Freezing one spin at a time: a lower bound for a 16-site piece of the square lattice in the Hubbard model

The sites, with one orbital each, lie on a square grid:

 1   2       3   4
 5   6   7   8   9  10
    11  12  13
    14  15  16

The 21 nearest-neighbour bonds are 1–2, 3–4, 5–6–7–8–9–10, 11–12–13, 14–15–16, 1–5, 2–6, 3–8, 4–9, 6–11, 7–12, 8–13, 11–14, 12–15 and 13–16. The Hamiltonian is H = −Σ tᵢⱼhᵢⱼ + U Σ nᵢ↑nᵢ↓, where hᵢⱼ = Σσ (c†ᵢσ cⱼσ + h.c.) hops along a bond. The hopping tᵢⱼ is 1.5 on 12–15, and 1 on the other bonds, with U = 8.

We bound E₀, the lowest energy of this finite lattice model with 10 electrons, from below using only 16×16 matrices.

Bounds are rounded outwards (lower ones down, upper ones up), unless marked “about”. Gaps and percentages come from the printed numbers.

The one-electron levels are ±3.135, ±2.246, ±2.123, ±1.168, ±1.041, ±0.630, ±0.151 and 0 (twice), so 10 free electrons close a shell below a gap of 0.411. Minimizing the one-body part and the interaction separately gives about −19.43. From above, the best determinant found, which breaks spin symmetry with |n↑ − n↓| up to 0.76, gives −10.801 and a matrix-product state of bond dimension 200 gives E₀ ≤ −13.654, a correlation energy of 2.853.

Every multiplet has a state with five electrons of each spin. Write H = H↑ + H↓, where H↑ has the up spins' one-body terms and half of the interaction. The down electrons don't move in H↑ (a Falicov–Kimball model), so its minimum is found by freezing them on five sites, raising those by 4, and filling the lowest five levels. H↓ has the same minimum. There are 4,368 patterns, in 3,367 symmetry classes, and all were bounded in interval arithmetic in 0.2 s. These are the lowest eight and the highest two. A bond is cut if just one of its ends holds a frozen electron.

frozen on | equivalent patterns | bonds cut | moving electrons there | energy ≥
{2, 3, 10, 14, 16} | 2 | 9 | 0.14 | −7.9681
{2, 3, 4, 10, 16} | 2 | 7 | 0.14 | −7.9410
{2, 3, 10, 11, 14} | 2 | 8 | 0.14 | −7.9389
{2, 3, 10, 13, 16} | 2 | 8 | 0.14 | −7.9364
{1, 2, 3, 10, 14} | 2 | 7 | 0.13 | −7.9159
{2, 3, 4, 14, 16} | 2 | 8 | 0.14 | −7.9005
{2, 9, 10, 14, 16} | 2 | 8 | 0.13 | −7.8911
{1, 2, 3, 4, 10} | 2 | 5 | 0.12 | −7.8856
{1, 6, 8, 12, 14} | 1 | 16 | 0.41 | −6.0921
{7, 9, 11, 13, 15} | 1 | 15 | 0.42 | −5.9850

With {2, 3, 10, 14, 16} frozen, the filled levels are −2.913, −1.846, −1.712, −0.775 and −0.723, and the next is −0.016. Before rounding, the filled levels add up to the table's first energy, so E₀ ≥ 2×(−7.9681) = −15.9362. That closes 60% of the distance from −19.43 to the upper bound and leaves 80% of the correlation energy.

Nothing yet makes the frozen and the moving electrons share one density, as the two spins do at Sᶻ = 0 in any multiplet. Adding Σ wᵢ(nᵢ↑ − nᵢ↓) to H↑ and subtracting it from H↓ leaves H unchanged, and keeps the halves mirror images. A moving electron now pays wᵢ and a frozen one −wᵢ. The table gives mean densities per spin and site for the pattern above, each rounded on its own, and tuned values of w, with w₁ = 0.

equivalent sites | frozen | moving | trial state | w
1 | 0 | 0.51 | 0.30 | 0
2, 5 | 1/2 | 0.23 | 0.29 | −0.13
3 | 1 | 0.03 | 0.30 | −0.03
4 | 0 | 0.46 | 0.30 | −0.07
6 | 0 | 0.48 | 0.30 | 0.12
7 | 0 | 0.37 | 0.34 | 0.04
8 | 0 | 0.48 | 0.30 | 0.12
9 | 0 | 0.47 | 0.29 | 0.03
10 | 1 | 0.02 | 0.38 | −0.14
11 | 0 | 0.38 | 0.33 | 0.01
12 | 0 | 0.42 | 0.29 | 0.1
13 | 0 | 0.39 | 0.33 | 0.02
14 | 1 | 0.03 | 0.33 | −0.09
15 | 0 | 0.46 | 0.30 | 0.12
16 | 1 | 0.03 | 0.34 | −0.09

lowest patterns now | bonds cut | filled levels' sum ≥ | Σw over the pattern | energy ≥
{1, 2, 3, 4, 12} | 8 | −7.6193 | −0.13 | −7.4893
{1, 2, 3, 4, 11} | 7 | −7.7082 | −0.22 | −7.4882
{2, 3, 4, 12, 15} | 9 | −7.4980 | −0.01 | −7.4880
{1, 2, 9, 10, 11} | 7 | −7.7162 | −0.23 | −7.4862
{8, 11, 13, 14, 16} | 8 | −7.5158 | −0.03 | −7.4858
{3, 4, 6, 11, 14} | 7 | −7.5455 | −0.06 | −7.4855

So E₀ ≥ 2×(−7.4893) = −14.9786, and the gap shrinks by 42%, to 46% of the correlation energy. For other U and electron numbers N the same steps give:

U | N | a lowest pattern at w = 0 | bonds cut | E₀ ≥ | with tuned w | E₀ ≤ (determinant)
−4 | 10 | {1, 4, 6, 8, 15} | 15 | −30.703 | −30.224 | −27.860
0.5 | 10 | {2, 3, 4, 5, 10} | 7 | −18.914 | −18.682 | −18.603
2 | 10 | {2, 3, 10, 14, 16} | 9 | −17.721 | −17.118 | −16.184
4 | 10 | {2, 3, 10, 14, 16} | 9 | −16.821 | −16.023 | −13.499
16 | 10 | {2, 3, 4, 10, 16} | 7 | −15.263 | −14.290 | −10.343
8 | 4 | {1, 2} | 2 | −10.687 | −10.227 | −9.117
8 | 6 | {10, 14, 16} | 5 | −14.198 | −13.133 | −10.858
8 | 8 | {1, 2, 5, 10} | 3 | −15.795 | −14.624 | −11.584
8 | 12 | {2, 3, 4, 10, 14, 16} | 9 | −14.728 | −13.690 | −9.375
8 | 14 | {2, 4, 5, 7, 10, 11, 14} | 13 | −12.224 | −11.373 | −7.488
8 | 16 | {2, 3, 5, 7, 9, 11, 13, 15} | 21 | −8.634 | −8.634 | −5.291